The transverse-field Ising model on a 9-site fragment of the simple cubic lattice, at Γ = 3

With Pauli matrices on 9 sites, H = C − Γ Σ Xᵢ and C = Σ J ZᵢZⱼ over 13 bonds:
J = −1 on 1–2, 2–3, 2–4, 2–6, 3–5, 3–7, 4–5, 4–8, 5–9, 6–7, 6–8, 7–9, 8–9
Bound the lowest energy E₀.

Bounds are rounded outwards (lower ones down, upper ones up), and the values g(b) are rounded down before they are summed. Errors come from the printed bounds.

C is least, −13, in 2 configurations, such as all up. So −13 − 9×3 = −40 ≤ E₀ ≤ −27, the energy with every X = 1. Give each site half of its bonds' energy, of size at most ½Σ|J|. Xᵢ anticommutes with that, so E₀ ≥ −√(3² + 0.5²) − 7×√(3² + 1.5²) − √(3² + 2²) ≥ −30.126.

No off-diagonal element is positive, so E₀ ≥ min Hψ/ψ over configurations, for any ψ > 0 (Barta). Take ψ = r^(C/2) with r = 0.8522. If flipping site i raises C by 2bᵢ, then Hψ/ψ = Σ g(bᵢ) with g(b) = −b/2 − 3×0.8522ᵇ, which is at least −3.583 at b = 4, −3.357 at 3, −3.179 at 2, −3.057 at 1, −3 at 0, −3.021 at −1, −3.131 at −2, −3.348 at −3, −3.688 at −4. The worst configuration at each value of C:
C | configurations | down spins of the worst | Hψ/ψ
−13 | 2 | {} | g(4) + 7g(3) + g(1) ≥ −30.139
−11 | 2 | {1} | 7g(3) + g(2) + g(−1) ≥ −29.699
−7 | 16 | {5} | g(4) + 3g(3) + 4g(1) + g(−3) ≥ −29.23
−5 | 46 | {2} | 4g(3) + 3g(1) + g(−1) + g(−4) ≥ −29.308
−3 | 78 | {2,3} | 2g(3) + 4g(1) + 2g(−1) + g(−2) ≥ −28.115
−1 | 112 | {5,7} | g(4) + g(3) + 3g(1) + 2g(−1) + 2g(−3) ≥ −28.849
1 | 112 | {2,5} | 2g(3) + 2g(1) + 3g(−1) + g(−3) + g(−4) ≥ −28.927
3 | 78 | {3,5,7,8} | g(2) + 2g(1) + 4g(−1) + 2g(−3) ≥ −28.073
5 | 46 | {5,7,8} | g(4) + g(1) + 3g(−1) + 4g(−3) ≥ −29.095
7 | 16 | {1,3,4,6} | g(3) + 4g(−1) + 3g(−3) + g(−4) ≥ −29.173
11 | 2 | {1,2,5,7,8} | g(1) + g(−2) + 7g(−3) ≥ −29.624
13 | 2 | {2,5,7,8} | g(−1) + 7g(−3) + g(−4) ≥ −30.145
So Barta's bound is E₀ ≥ −30.145.

The eigenvector certifies −28.20277 ≤ E₀ ≤ −28.20276. It has mean X ≈ 0.94, and weight ≈ 0.045 on the 2 minima of C. Optimized Barta and Rayleigh bounds, with sizes counted after symmetry, and errors from that upper end relative to the 1.20276 that it gains below −27:
  log ψ ∝ C (1 parameter): −30.137 (161%) and −28.159 (3.6%)
  a weight per bond (4 parameters): −30.087 (157%) and −28.159 (3.6%)
  + ZᵢZⱼ at distance 2 (9 parameters): −28.647 (37%) and −28.1998 (0.25%)
  + all ZᵢZⱼ (13 parameters): −28.343 (12%) and −28.20232 (0.037%)
  + any function of each bᵢ (18 parameters): −28.258 (4.6%) and −28.20259 (0.014%)
Minimizing ⟨H⟩ subject only to ⟨O†O⟩ ≥ 0 needs no enumeration. It gives −28.262 (4.9%; 44 moments) with O spanned by 1 and single Paulis, −28.262 (4.9%; 74 moments) with bond ZZ too and −28.2053 (0.21%; 347 moments, 0.2 s) with all bond strings.

The two simple lower bounds at other fields, each retuned:
Γ | anticommutation ≥ | r | Barta ≥ | E₀ ≤
0.25 | −13.22 | 0.45 | −13.29 | −13.11
1 | −15.98 | 0.676 | −16.05 | −14.74
10 | −91.00 | 0.9514 | −91.01 | −90.32